Barta bounds for the 2sσ level of AlHe¹⁴⁺ at R = 0.8

An electron in ℝ³ has H = −½Δ − 13/r_A − 2/r_B in atomic units, with A and B fixed 0.8 apart. With ξ = (r_A+r_B)/0.8 and η = (r_B−r_A)/0.8, 2sσ is f(ξ)g(η), where f has one node and g has no node. We enclose its energy E without any integral.

Bounds are rounded outwards (lower ones down, upper ones up). Gaps come from the printed bounds.

For E = −(25/8)p², 2r_Ar_B(H−E) acts on fg as the sum of
X = −(ξ²−1)∂² − 2ξ∂ + p²(ξ²−1) − 12ξ and Y = −(1−η²)∂² + 2η∂ + p²(1−η²) − 8.8η.
X's second eigenvalue α and Y's lowest β grow with p and cancel at 2sσ, so α + β ≥ 0 at some p proves E ≥ −(25/8)p². Barta's inequality, applied between the nodes, keeps them within the ranges of Xf/f and Yg/g for trial functions with the right numbers of nodes. These ratios have poles unless Xf and Yg vanish at the nodes.

From below, take p = 2.718, t = (ξ−1)/(ξ+1) in [0,1), and f = (ξ+1)^(1.208) e^(−2.718ξ)h(t). Then Xf/f has the term (5.436×2.208 − 12)ξ ≥ 0.002688, and the rest is −7.7747 − 1.4593t − [t(1−t)²h″ + (1 − 10.456t − 1.416t²)h′]/h. Put h = (t−0.0945)exp(∫v dt) with v ≈ 0.0048, which makes Xf vanish at 0.0945. That makes the rest
2.8026 + 0.0246t − 0.0027t² − (2×10⁻⁵)t³,
which runs from 2.8026 at t = 0 to 2.8244 at 1. Adding the ξ term's 0.002688, α ≥ 2.805.
Put g = exp(∫v dη) with v = 3.148 − 0.143η. Then Yg/g = 7.3875 − 8.8η − 7.3875η² − (1−η²)(9.7669 − 0.9003η + 0.0204η²) + 2η(3.148 − 0.143η)
= −2.3794 − 1.6037η + 2.0729η² − 0.9003η³ + 0.0204η⁴,
whose turning and end values are 2.2180 at η = −1, −2.7901 at 0.69, −2.7865 at 0.90 and −2.7900 at 1. So β ≥ −2.791, α + β ≥ 0.014, and E ≥ −(25/8)(2.718)² ≥ −23.087. Here and below, coefficients are shown rounded, but each step and value uses the exact ones.

From above, take p = 2.65, and f = (ξ+1)^(1.26) e^(−2.65ξ)h(t). Then Xf/f has the term (5.3×2.26 − 12)ξ ≤ −0.022, and the rest is −7.938 − 1.588t − [t(1−t)²h″ + (1 − 10.08t − 1.52t²)h′]/h. Put h = (t−0.098)exp(∫v dt) with v ≈ 0.015, which makes Xf vanish at 0.098. That makes the rest
2.251 + 0.144t − 0.007t² − 0.0002t³,
which runs from 2.251 at t = 0 to 2.388 at 1. Adding the ξ term's −0.022, α ≤ 2.37.
Put g = exp(∫v dη) with v = 4.32 − 1.36η. Then Yg/g = 7.023 − 8.8η − 7.023η² − (1−η²)(17.302 − 11.750η + 1.850η²) + 2η(4.32 − 1.36η)
= −10.280 + 11.590η + 5.710η² − 11.750η³ + 1.850η⁴,
whose turning and end values are −2.560 at η = −1, −13.212 at −0.42, −2.551 at 0.86 and −2.880 at 1. So β ≤ −2.55, α + β ≤ −0.18, and E ≤ −(25/8)(2.65)² ≤ −21.9.

At p = 2.718, α's floor 2.805 becomes −5.52 with the node 0.0945 at 0.0845 and 1.15 with the node 0.0945 at 0.1045. At p = 2.718, β's floor −2.791 becomes −9.09 without the coefficient 3.148 and −3.15 without the coefficient −0.143. Without (ξ+1)^(1.208), Xf/f would fall like −6.564ξ and give no bound.

Tuning p, the nodes and the polynomials in the two exponents, of the listed degrees in t and η, gives these bounds on E. It starts from a fit to the finite-difference results below. The slack is how far the floors lie under α and β at the true p.
degrees | lower | upper | gap/(−E) | slack under α, β | time
1, 0 | −38.1 | −7.4 | 133% | 0.0002, 6 | 60 ms
1, 1 | −23.2 | −17.8 | 23% | 0.0002, 0.04 | 60 ms
2, 2 | −23.05 | −22.47 | 2.5% | 3×10⁻⁶, 0.007 | 70 ms
2, 3 | −23.040 | −22.955 | 0.37% | 3×10⁻⁶, 0.001 | 60 ms
3, 4 | −23.038 | −23.024 | 0.061% | <10⁻⁶, 0.0003 | 0.1 s
4, 6 | −23.0376 | −23.0364 | 0.0052% | <10⁻⁶, 0.0003 | 0.1 s
5, 8 | −23.03738 | −23.03718 | 0.00087% | <10⁻⁶, 9×10⁻⁵ | 0.1 s

Finite differences, uncertified, give E ≈ −23.0373 and α = −β ≈ 2.787, with f vanishing at t ≈ 0.095. At degree 2, the best Yg/g touches its floor at 0.70 (weight 0.54) and 1.00 (weight 0.46), the weights being the Lagrange multipliers of the search for the highest floor. As a distribution these have ⟨η⟩ = 0.84 and ⟨η²⟩ = 0.72, against the true 0.84 and 0.73.